Two-dimensional H in a strip of width 1.2: a lower bound from the local energy, built term by term

An electron moves in the xz plane at distance r from a charge 1 fixed at the origin, and at distance ρ from the z axis. A hard wall confines it to ρ ≤ 0.6. E is the ground-state energy. In atomic units
  H = −∇²/2 + V, with V = −1/r.
A large variational calculation gives E ≈ −0.41417 (computed). The task is to prove a lower bound without a basis set.

The configurations are 0 ≤ ρ ≤ r with ρ ≤ 0.6. The lowest state is unique and has no nodes, so it is a function of r and ρ². With Δ = ∇², off the axis,
  |∇r|² = 1, |∇ρ|² = 1, ∇r·∇ρ = ρ/r, Δr = 1/r, Δρ = 0.

The local energy of φ = exp(−S) is
  W = Hφ/φ = V + ΔS/2 − |∇S|²/2.
For any state ψ of this form, integration by parts gives ⟨ψ|H − W|ψ⟩ = ∫|∇ψ − ψ∇φ/φ|²/2 ≥ 0, so E ≥ inf W (Barta's inequality). Here S must be finite inside the region. It may have cusps, but no kink across a line, which would add a delta function to W. W is concave in the coefficients of S, so optimizing them is a convex problem with one constraint for each configuration, and only a few constraints are active. Adding a multiple of f to S changes W at the rate Δf/2 − ∇S·∇f. It can raise the best bound by at most its coefficient times the sum of these rates, weighted by the active constraints' Lagrange multipliers. Limits are for ε → 0⁺. Where W diverges, the constraint is that its leading coefficient is not negative, and the rates are those of that coefficient. The rates use the printed coefficients. Multipliers and optimized values are only computed. The multipliers add up to 1, apart from those where W diverges, and negligible ones are left out. “Proved” means that W ≥ the bound, with its denominators cleared, was verified rigorously for all configurations by Bernstein subdivision. Proved bounds are rounded down, and the gaps and their percentages come from the bounds and E as printed.

Start with S = αr + β ln(0.36 − ρ²), for which
  W = (α − 2)/(2r) − α²/2 − β/(0.36 − ρ²) + 2αβρ²/(r(0.36 − ρ²)) − 2(β² + β)ρ²/(0.36 − ρ²)².
With β = −0.4 and α = 2, E ≥ −1.71 is proved, which leaves a gap of 1.3 to the computed E.
At the optimum, the active constraints are:
  (1) r = 0.29, ρ = 0.29 (perpendicular to the axis): multiplier 1
  (2) r = ε, ρ = 0 (at the origin, along the axis): εW → α/2 − 1, multiplier 2.1
Constraint (1) lies on r = ρ, where
  W = (α − 2)/(2ρ) − 25β/(9 − 25ρ²) − 1250βρ²/(9 − 25ρ²)² − (α − 50βρ/(9 − 25ρ²))²/2.

Each new term comes from a scan of simple ones, with constants sized from the variational wave function. Every candidate in turn is added, with all the coefficients roughly optimized, and one is picked by how much of the gap it closes, with a penalty for a long Δf. The other candidates shown are sampled afterwards, favouring those that gain, but leaving out any that beat it or nearly tie. Pairs of the candidates shown are tried too, though some may be skipped. A pair is kept only if it looks clearly better than those tried that include the term picked and have no tiny coefficient. The search also tries dropping a term that it added earlier, or changing any constant in it. These tries are reported only when they are adopted.

Round 1. About 55 candidates are tried for a term γf, including these:
  f = ρ²/(0.1 + ρ²), Δf = 2/(0.1 + ρ²) − 10ρ²/(0.1 + ρ²)² + 8ρ⁴/(0.1 + ρ²)³.
  f = rρ²/(0.05 + r²), Δf = 2r/(0.05 + r²) + 5ρ²/(r(0.05 + r²)) − 16rρ²/(0.05 + r²)² + 8r³ρ²/(0.05 + r²)³.
  f = ρ²/(1 + r), Δf = 2/(1 + r) − 5ρ²/(r(1 + r)²) + 2ρ²/(1 + r)³.
  f = rρ²/(0.1 + r), Δf = 2r/(0.1 + r) + 5ρ²/(r(0.1 + r)) − 7ρ²/(0.1 + r)² + 2rρ²/(0.1 + r)³.
  f = ρ⁴/(0.5 + r²), Δf = 12ρ²/(0.5 + r²) − 20ρ⁴/(0.5 + r²)² + 8r²ρ⁴/(0.5 + r²)³.
  f = ρ⁴/(r³(1 + r)), Δf = 12ρ²/(r³(1 + r)) − 15ρ⁴/(r⁵(1 + r)) − 3ρ⁴/(r⁴(1 + r)²) + 2ρ⁴/(r³(1 + r)³).
  f = ρ⁴/r², Δf = 12ρ²/r² − 12ρ⁴/r⁴.
With all the coefficients optimized again:
  f | rates at (1), (2) | weighted sum | best γ | bound
  ρ²/(0.1 + ρ²) | −7.3, 0 | −7.3 | −0.085 | −1.27
  rρ²/(0.05 + r²) | −3.0, 0 | −3 | −0.43 | −1.24
  ρ²/(1 + r) | −0.76, 0 | −0.76 | −1.7 | −0.73
  rρ²/(0.1 + r) | −0.30, 0 | −0.3 | −1.3 | −1.57
  ρ⁴/(0.5 + r²) | 0.23, 0 | 0.23 | 1.2 | −1.48
  ρ⁴/(r³(1 + r)) | −6.5, 0 | −6.5 | −0.040 | −1.59
  ρ⁴/r² | −1.6, 0 | −1.6 | −0.33 | −1.40
Keep ρ²/(1 + r), so that S = αr + β ln(0.36 − ρ²) + γρ²/(1 + r).
With γ = −1.7, β = −0.96 and α = 2.06, E ≥ −0.74 is proved, which leaves a gap of 0.33.
At the optimum, the active constraints are:
  (1) r = 0.14, ρ = 0 (along the axis): W = −α²/2 + 25α/7 − 25β/9 + 50γ/57 − 50/7, multiplier 0.71
  (2) r = 0.395, ρ = 0.395 (perpendicular to the axis): multiplier 0.29
Constraint (1) lies on ρ = 0, where
  W = (α − 2)/(2r) − α²/2 − 25β/9 + γ/(1 + r).

Round 2. About 55 candidates are tried for a term δf, including these:
  f = ρ²/(r(1 + r)), Δf = 2/(r(1 + r)) − 3ρ²/(r³(1 + r)) − 3ρ²/(r²(1 + r)²) + 2ρ²/(r(1 + r)³).
  f = ρ²/(0.3 + r), Δf = 2/(0.3 + r) − 5ρ²/(r(0.3 + r)²) + 2ρ²/(0.3 + r)³.
  f = r²ρ²/(0.5 + r²), Δf = 2r²/(0.5 + r²) + 12ρ²/(0.5 + r²) − 20r²ρ²/(0.5 + r²)² + 8r⁴ρ²/(0.5 + r²)³.
  f = ln(0.3 + r² − ρ²), Δf = 2/(0.3 + r² − ρ²) − 4r²/(0.3 + r² − ρ²)² + 4ρ²/(0.3 + r² − ρ²)².
  f = r/(0.01 + ρ²), Δf = 1/(r(0.01 + ρ²)) − 2r/(0.01 + ρ²)² − 4ρ²/(r(0.01 + ρ²)²) + 8rρ²/(0.01 + ρ²)³. It makes ε²W → −125000δ² at r = 1/ε + 0.1, ρ = 0.1, so δ = 0.
With all the coefficients optimized again:
  f | rates at (1), (2) | weighted sum | best δ | bound
  ρ²/(r(1 + r)) | 6.3, −4.1 | 3.3 | 0.0041 | −0.72
  ρ²/(0.3 + r) | 2.3, −4.2 | 0.42 | 0.039 | −0.72
  r²ρ²/(0.5 + r²) | 0.038, −0.49 | −0.12 | −0.15 | −0.72
  ln(0.3 + r² − ρ²) | 0.94, 3.3 | 1.6 | 0.062 | −0.64
Keep ln(0.3 + r² − ρ²), so that S = αr + β ln(0.36 − ρ²) + γρ²/(1 + r) + δ ln(0.3 + r² − ρ²).
With δ = 0.06, γ = −1.5, β = −0.944 and α = 2.002, E ≥ −0.64 is proved, which leaves a gap of 0.23.
At the optimum, the active constraints are:
  (1) r = 0.29, ρ = 0 (along the axis): multiplier 0.65
  (2) r = 0.41, ρ = 0.41 (perpendicular to the axis): multiplier 0.25
  (3) r = 0.033, ρ = 0.003 (at 5° to the axis): multiplier 0.1

Round 3. About 55 candidates are tried for a term ηf, including these:
  f = ρ⁴/r².
  f = ρ⁶/r⁵, Δf = 30ρ⁴/r⁵ − 35ρ⁶/r⁷.
  f = ρ²/(0.1 + ρ²).
  f = r²/(1 + r), Δf = 4/(1 + r) − 5r/(1 + r)² + 2r²/(1 + r)³.
  f = ln(0.3 + r), Δf = 1/(r(0.3 + r)) − 1/(0.3 + r)².
  f = ρ²/(0.05 + ρ²), Δf = −40(60ρ² − 1)/(1 + 20ρ²)³.
  f = ρ⁴/r, Δf = 12ρ²/r − 7ρ⁴/r³.
With all the coefficients optimized again:
  f | rates at (1), (2), (3) | weighted sum | best η | bound
  ρ⁴/r² | 0, −4.3, 0.049 | −1.1 | −0.084 | −0.580
  ρ⁶/r⁵ | 0, −11, 0.031 | −2.7 | no gain (meaning under about 1% of what is left to gain)
  ρ²/(0.1 + ρ²) | 10, −8.1, 10 | 5.5 | 0.016 | −0.572
  r²/(1 + r) | 0.319, −1.67, 1.73 | −0.037 | −1.2 | −0.616
  ln(0.3 + r) | −2.1, −6.7, 35 | 0.46 | 0.12 | −0.625
  ρ²/(0.05 + ρ²) | 20, −6.7, 20 | 13 | 0.0051 | −0.592
  ρ⁴/r | 0, −1.6, 0.0016 | −0.40 | −0.26 | −0.546
Keep ρ⁴/r, so that S = αr + β ln(0.36 − ρ²) + γρ²/(1 + r) + δ ln(0.3 + r² − ρ²) + ηρ⁴/r.
With η = −0.26, δ = 0.08, γ = −1.52, β = −0.998 and α = 2, E ≥ −0.55 is proved, which leaves a gap of 0.14.
At the optimum, the active constraints are:
  (1) r = 0.37, ρ = 0 (along the axis): multiplier 0.4
  (2) r = 0.238, ρ = 0.167 (at 45° to the axis): multiplier 0.38
  (3) r = 0.35, ρ = 0.35 (perpendicular to the axis): multiplier 0.22
  (4) r = ε, ρ = 0 (at the origin, along the axis): εW → α/2 − 1, multiplier 2.1
  (5) r = 0.6, ρ = 0.6 − ε (at the wall, perpendicular to the axis): ε²W → −β²/2 − β/2, multiplier 1.7

Round 4. About 55 candidates are tried for a term ζf, including these:
  f = ρ⁴/(0.05 + r²), Δf = 12ρ²/(0.05 + r²) − 20ρ⁴/(0.05 + r²)² + 8r²ρ⁴/(0.05 + r²)³.
  f = ρ⁴/(r³(1 + r)).
  f = rρ²/(1 + r), Δf = 2r/(1 + r) + 5ρ²/(r(1 + r)) − 7ρ²/(1 + r)² + 2rρ²/(1 + r)³.
  f = r³, Δf = 9r. It makes ε⁴W → −9ζ²/2 at r = 1/ε, ρ = 0, so ζ = 0.
  f = ln(0.2 + r²), Δf = 20/(1 + 5r²)².
  f = ρ², Δf = 2.
With all the coefficients optimized again:
  f | rates at (1), (2), (3), (4), (5) | weighted sum | best ζ | bound
  ρ⁴/(0.05 + r²) | 0, 0.76, −2.0, 0, 0 | −0.15 | −0.027 | −0.544
  ρ⁴/(r³(1 + r)) | 0, 3.0, −6.1, 0, 0 | −0.20 | no gain
  rρ²/(1 + r) | 0.27, 0.20, −0.34, 0, 0 | 0.11 | 0.19 | −0.539
  ln(0.2 + r²) | −1.2, 1.5, −5.2, 0, 0 | −1.1 | −0.081 | −0.507
  ρ² | 1, 0.33, −1.9, 0, 0 | 0.11 | 0.19 | −0.539
Keep ln(0.2 + r²), so that S = αr + β ln(0.36 − ρ²) + γρ²/(1 + r) + δ ln(0.3 + r² − ρ²) + ηρ⁴/r + ζ ln(0.2 + r²).
With ζ = −0.08, η = −0.26, δ = 0.206, γ = −1.07, β = −0.992 and α = 2, E ≥ −0.509 is proved, which leaves a gap of 0.095.
At the optimum, the active constraints are:
  (1) r = 0.377, ρ = 0.181 (at 29° to the axis): multiplier 0.62
  (2) r = 0.0925, ρ = 0.09 (at 77° to the axis): multiplier 0.32
  (3) r = 0.485, ρ = 0.485 (perpendicular to the axis): multiplier 0.06
  (4) r = ε, ρ = 0 (at the origin, along the axis): εW → α/2 − 1, multiplier 0.35

Round 5. About 55 candidates are tried for a term κf, including these:
  f = rρ²/(0.05 + r²).
  f = r³. It makes ε⁴W → −9κ²/2 at r = 1/ε, ρ = 0, so κ = 0.
  f = r/(0.05 + ρ²), Δf = 1/(r(0.05 + ρ²)) − 2r/(0.05 + ρ²)² − 4ρ²/(r(0.05 + ρ²)²) + 8rρ²/(0.05 + ρ²)³. It makes ε²W → −125000κ²/81 at r = 1/ε + 0.1, ρ = 0.1, so κ = 0.
  f = ρ⁴/(0.3 + r)³, Δf = 12ρ²/(0.3 + r)³ − 27ρ⁴/(r(0.3 + r)⁴) + 12ρ⁴/(0.3 + r)⁵.
  f = ρ²/(0.1 + r)², Δf = 2/(0.1 + r)² − 10ρ²/(r(0.1 + r)³) + 6ρ²/(0.1 + r)⁴.
One more from the sample is left out, because its weighted sum of rates is unreliable.
With all the coefficients optimized again:
  f | rates at (1), (2), (3), (4) | weighted sum | best κ | bound
  rρ²/(0.05 + r²) | 0.42, 2.8, −10, 0 | 0.56 | 0.035 | −0.495
  ρ⁴/(0.3 + r)³ | 0.41, 0.35, −4.5, 0 | 0.096 | 0.28 | −0.489
  ρ²/(0.1 + r)² | 1.1, −22, −7.4, 0 | −6.8 | −0.0016 | −0.501
Keep ρ⁴/(0.3 + r)³, so that S = αr + β ln(0.36 − ρ²) + γρ²/(1 + r) + δ ln(0.3 + r² − ρ²) + ηρ⁴/r + ζ ln(0.2 + r²) + κρ⁴/(0.3 + r)³.
With κ = 0.3, ζ = −0.13, η = −0.55, δ = 0.27, γ = −0.9, β = −1 and α = 2.013, E ≥ −0.491 is proved, which leaves a gap of 0.077.
At the optimum, the active constraints are:
  (1) r = 0.46, ρ = 0.19 (at 24° to the axis): multiplier 0.49
  (2) r = 0.092, ρ = 0.075 (at 55° to the axis): multiplier 0.39
  (3) r = 0.426, ρ = 0.426 (perpendicular to the axis): multiplier 0.12
  (4) r = 0.6, ρ = 0.6 − ε (at the wall, perpendicular to the axis): ε²W → −β²/2 − β/2, multiplier 0.9

Round 6. About 50 candidates are tried for a term νf, including these:
  f = ρ²/(0.01 + ρ²), Δf = 2/(0.01 + ρ²) − 10ρ²/(0.01 + ρ²)² + 8ρ⁴/(0.01 + ρ²)³.
  f = rρ², Δf = 2r + 5ρ²/r. It makes ε²W → −ν²/50 at r = 1/ε + 0.1, ρ = 0.1, so ν = 0.
  f = ρ²/r, Δf = 2/r − 3ρ²/r³.
  f = rρ²/(0.05 + r²).
  f = ln(0.3 + r).
With all the coefficients optimized again:
  f | rates at (1), (2), (3), (4) | weighted sum | best ν | bound
  ρ²/(0.01 + ρ²) | −13, −29, −2.1, 0 | −18 | −0.00016 | −0.487
  ρ²/r | 0.70, −1.5, −7.0, 0 | −1.1 | −0.0016 | −0.488
  rρ²/(0.05 + r²) | 0.47, 2.5, −7.2, 0 | 0.34 | 0.019 | −0.485
  ln(0.3 + r) | −2.8, 5.0, −7.4, 0 | −0.31 | −0.090 | −0.473
Keep ln(0.3 + r), so that S = αr + β ln(0.36 − ρ²) + γρ²/(1 + r) + δ ln(0.3 + r² − ρ²) + ηρ⁴/r + ζ ln(0.2 + r²) + κρ⁴/(0.3 + r)³ + ν ln(0.3 + r).
With ν = −0.09, κ = 0.3, ζ = −0.17, η = −0.59, δ = 0.239, γ = −1.01, β = −1 and α = 2.3, E ≥ −0.475 is proved, which leaves a gap of 0.061.

In all, S = 2.3r − ln(0.36 − ρ²) − 1.01ρ²/(1 + r) + 0.239 ln(0.3 + r² − ρ²) − 0.59ρ⁴/r − 0.17 ln(0.2 + r²) + 0.3ρ⁴/(0.3 + r)³ − 0.09 ln(0.3 + r)
gives E ≥ −0.475. The gap is 4.7% of the first one. Optimized, all the terms give −0.473, and leaving out one that was added earlier would give:
  without ρ²/(1 + r): −0.63
  without ln(0.3 + r² − ρ²): −0.574
  without ρ⁴/r: −0.519
  without ln(0.2 + r²): −0.533
  without ρ⁴/(0.3 + r)³: −0.498